A waveguide of width 3 with two bulges

x | 0 | 4 | 10 | 13 | 15 | 19 | 22
ceiling | 3 | 7 | 4 | 1 | 2 | 3 | −1
floor | 0 | 1 | 0 | −1 | −3 | −2 | −4

Two hard walls run straight between these heights, and level beyond them. Bound the eigenvalues λₙ of −∇² below the continuum.

Bounds are rounded outwards (lower ones down, upper ones up), and all levels with the potential V are rounded down. Gaps and percentages come from the printed numbers, and those over 300% keep two significant digits.

The continuum's edge is π²/9 = 1.096623. A cross-section of width w costs at least V = π²/w², so the lowest level of −f″ + Vf is a lower bound. Trial states f(x) times the local transverse ground state instead see W = V + (π²(a² + ab + b²)/3 + (a − b)²/4)/w², where a and b are the floor's and ceiling's slopes. So every level of −f″ + Wf is an upper bound (Born–Huang).

x | w | a, b | Ww²
0 to 4 | 3 to 6 | 1/4, 1 | 23π²/16 + 9/64 = 14.33
4 to 10 | 6 to 4 | −1/6, −1/2 | 121π²/108 + 1/36 = 11.09
10 to 13 | 4 to 2 | −1/3, −1 | 40π²/27 + 1/9 = 14.73
13 to 15 | 2 to 5 | −1, 1/2 | 5π²/4 + 9/16 = 12.90
15 to 19 | 5 | 1/4, 1/4 | 17π²/16 = 10.49
19 to 22 | 5 to 3 | −2/3, −4/3 | 55π²/27 + 1/9 = 20.22

At the energy edge − κ², the solution that decays on the left starts with f′/f = κ. By Sturm, a level lies lower exactly if f has a node or ends with f′/f < −κ. In unit steps, integrate with each step's least V at κ = 0.84, and with its largest W at κ = 0.73. The integration carries unrounded values.

to x | w there | least V | f′/f | largest W | f′/f
1 | 15/4 | 0.702 | 0.637 | 1.592 | 0.971
2 | 9/2 | 0.487 | 0.451 | 1.019 | 0.741
3 | 21/4 | 0.358 | 0.287 | 0.708 | 0.514
4 | 6 | 0.274 | 0.127 | 0.520 | 0.309
5 | 17/3 | 0.274 | 0.005 | 0.345 | 0.055
6 | 16/3 | 0.307 | −0.081 | 0.390 | −0.123
7 | 5 | 0.347 | −0.136 | 0.443 | −0.285
8 | 14/3 | 0.395 | −0.154 | 0.509 | −0.480
9 | 13/3 | 0.453 | −0.109 | 0.590 | −0.866
10 | 4 | 0.526 | 0.022 | 0.693 | −4.4
11 | 10/3 | 0.617 | 0.228 | 1.326 | node
12 | 8/3 | 0.888 | 0.548 | 2.072 | –
13 | 2 | 1.388 | 0.923 | 3.683 | –
14 | 7/2 | 0.806 | 0.710 | 3.225 | –
15 | 5 | 0.395 | 0.418 | 1.053 | –
16 | 5 | 0.395 | 0.297 | 0.419 | –
17 | 5 | 0.395 | 0.232 | 0.419 | –
18 | 5 | 0.395 | 0.192 | 0.419 | –
19 | 5 | 0.395 | 0.164 | 0.419 | –
20 | 13/3 | 0.395 | 0.144 | 1.077 | –
21 | 11/3 | 0.526 | 0.240 | 1.504 | –
22 | 3 | 0.734 | 0.451 | 2.246 | –

The first ends above −0.84 with no node, so no level is below 0.3910. The second has a node, so λ₁ ≤ 0.5638. These and finer steps give these levels, where with V only the first is a bound:

step | levels with V | with W
1 | 0.4074, 0.5015, 0.6535, 0.7874, 0.9264 | 0.5555, 0.6653, 0.9106
1/4 | 0.4293, 0.5227, 0.6931, 0.8554, 0.9802 | 0.5229, 0.6319, 0.8518
1/32 | 0.4365, 0.5295, 0.7056, 0.8763, 0.9972 | 0.5145, 0.6242, 0.8367

Cutting off a lead 1.5 widths down with a Robin wall of coefficient κ leaves a tail that costs at least its threshold minus κ². So λₙ is at least the smaller of that and the cut region's n-th level, which finite elements bound by Lehmann–Goerisch. The same functions, with tails that decay at the rate κ, give upper bounds. Binding is the edge minus the upper bound.

n | κ | lower | upper | binding/edge | gap/binding
1 | 0.779 | 0.489647 | 0.489648 | 55.3% | 0.00016%
2 | 0.7082 | 0.594918 | 0.594920 | 45.7% | 0.00040%
3 | 0.5455 | 0.798886 | 0.798887 | 27.2% | 0.00034%
4 | 0.1454 | 1.07544 | 1.07546 | 1.93% | 0.095%
5 | 0.1202 | 1.08214 | 1.08216 | 1.32% | 0.14%

Neumann cuts at x = 0 and 22 leave level 6 at or above 1.374, so exactly five levels lie below the edge. Of the binding energies of the first five, in steps of 1/32, V gives 109%, 113%, 131%, 1000% and 690%, and W gives 96%, 94%, 87%, nothing and nothing.